First hole band in a continuum model of twisted bilayer WSe₂ at 2.5°

Take a moiré period of 7.6 nm and a mass of 0.43 mₑ, rounded so that a wave p = (h, j), in reciprocal vectors 60° apart, costs 81|p|² = 81(h² + hj + j²) meV. Summing over g = (1, 0), (−1, 1), (0, −1), and with illustrative couplings, one valley's holes see −30 Σ cos(g·r + 145°) in layer 1 and −30 Σ cos(g·r − 145°) in layer 2. Tunnelling out of layer 2 multiplies by −18 Σ exp(iq·r), over q = (−1/3, −1/3), (2/3, −1/3), (−1/3, 2/3). Bloch vector k has p = k + G + K in layer 1 and k + G − K in layer 2, with K = (1/3, 1/3). G is any reciprocal vector. With bands E₁(k) ≤ E₂(k) ≤ …, bound the first one's width W and the gap Δ = min E₂ − max E₁, and test whether the band is topological.

Bounds not marked as approximate are rounded outwards (lower ones down, upper ones up), scaled squared distances up and margins down. Percentages and bounds on W and Δ come from the printed numbers.

The potential is at least −81.6 and the tunnelling at most 54 in norm, so H ≥ 81|p|² − 135.6. Using that on the waves beyond a cutoff, in the Schur complement, gives a lower matrix to set against Ritz's. At Γ and ±K, combine each wave with its turns by 120°, which takes (1, 0) to (−1, 1), and by 240°, weighted by 1, ωᵐ and ω²ᵐ, with ω = exp(2πi/3). H conserves this rotation index m, and the waves with |p|² ≤ 1/3 give these small matrices:

k | m | layer: diagonal entry | size of coupling | lowest level ≤ | with more waves
Γ | 0 | 1: 27 − 30 cos 145° ≈ 51.575; 2: 27 − 30 cos 145° ≈ 51.575 | 36 | 15.58 | [12.09, 12.10]
Γ | 1 | 1: 27 − 30 cos 265° ≈ 29.615; 2: 27 − 30 cos 265° ≈ 29.615 | 18 | 11.62 | [4.58, 4.59]
Γ | 2 | 1: 27 − 30 cos 25° ≈ −0.189; 2: 27 − 30 cos 25° ≈ −0.189 | 18 | −18.18 | [−21.59, −21.58]
K | 0 | 1: 27 − 30 cos 145° ≈ 51.57; 2: 0 | 18√3 | −14.67 | [−25.28, −25.27]
K | 1 | 1: 27 − 30 cos 25° ≈ −0.189 | – | −0.18 | [−14.02, −14.01]
K | 2 | 1: 27 − 30 cos 265° ≈ 29.615 | – | 29.62 | [15.66, 15.67]

Inversion with the layers swapped gives −K the levels of K, with the same m. In the whole zone |k| ≤ 1/√3, and one lower matrix serves for all levels below −2 if the omitted waves lie higher:

waves | omitted waves at least | upper − lower for E₁ and E₂ at the corners
24 | 81(√(13/3) − 1/√3)² − 135.6 ≈ 48 | up to about 3.6
42 | 81(√(19/3) − 1/√3)² − 135.6 ≈ 169 | up to about 0.11
72 | 81(√(31/3) − 1/√3)² − 135.6 ≈ 428 | up to about 0.00049

The symmetry k → −k, the rotations and a mirror with complex conjugation leave 1/12 of the zone, a triangle with corners Γ = (0, 0), M = (1/2, 0) and K = (1/3, 1/3). Cut it into cells, and let μ ≤ E₁ be the lower matrix's least eigenvalue. For any point c, μ − 81|k − c|² is concave in k, so its least value at the corners bounds the whole cell. With rounded entries, four triangles give E₁ ≥ −26.43:

corners | μ there | c | 81 × squared distance to c | least difference
Γ, (1/4, 0), (1/6, 1/6) | −21.59, −22.77, −23.21 | (0.1, 0.1) | 2.43, 1.42, 1.08 | −24.29
(1/6, 1/6), (1/3, 1/12), K | −23.21, −23.82, −25.28 | (0.28, 0.27) | 2.86, 2.25, 0.83 | −26.11
(1/4, 0), M, (1/6, 1/6) | −22.77, −24.00, −23.21 | (0.35, 0.07) | 1.78, 1.37, 2.05 | −25.37
(1/3, 1/12), M, K | −23.82, −24.00, −25.28 | (0.4, 0.2) | 2.10, 2.43, 1.08 | −26.43

From above, freeze each cell's lowest state at its centre. Its energy is convex in k, so the corners prove E₁ ≤ −19.94:

corners | frozen state's energy there
Γ, (1/4, 0), (1/12, 1/12) | −19.94, −21.26, −21.80
(1/12, 1/12), (1/4, 0), (1/6, 1/6) | −21.39, −22.10, −22.54
(1/6, 1/6), M, K | −21.41, −21.69, −23.57
(1/4, 0), M, (1/6, 1/6) | −21.97, −22.01, −21.85

E₂ is bounded from below like E₁, after adding to the lower matrix a large multiple of the projector on the centre's lowest state, which has rank one. Conversely, E₁ ≤ −25.2754 at K, E₁ ≥ −21.5827 at Γ and E₂ ≤ −15.5022 at M, so Δ ≤ 6.0805 and W ≥ 3.6927. The slack is the distance to that, as a share of it. Now bisect the worst cell repeatedly, each half keeping its parent's bound if that is better. Here the corner values and distances aren't rounded.

triangles, at most | min E₁ ≥ | max E₁ ≤ | min E₂ ≥ | W ≤ | slack | time
4 | −26.39 | −19.94 | −17.57 | 6.45 | 75% | 0.2 s
16 | −25.305 | −21.576 | −15.575 | 3.729 | 0.98% | 0.7 s
64 | −25.2756 | −21.5760 | −15.5025 | 3.6996 | 0.19% | 2.4 s

So 3.6927 ≤ W ≤ 3.6996 and 6.0735 ≤ Δ ≤ 6.0805 meV. The band is isolated, with Δ/W ≥ 1.6, and has m = 2, 0 and 0 at Γ, K and −K. Up to sign, their sum is the Chern number modulo 3, so it isn't zero.

As the tunnelling varies from its 18 meV, these are the lowest state's m and the least margin by which it lies below the next:

tunnelling | Γ | K | −K
2 | 2, by 2.0 | 0, by 7.4 | 0, by 7.4
5 | 2, by 5.0 | 0, by 7.7 | 0, by 7.7
12 | 2, by 11 | 0, by 9.1 | 0, by 9.1
30 | 2, by 20 | 0, by 17 | 0, by 17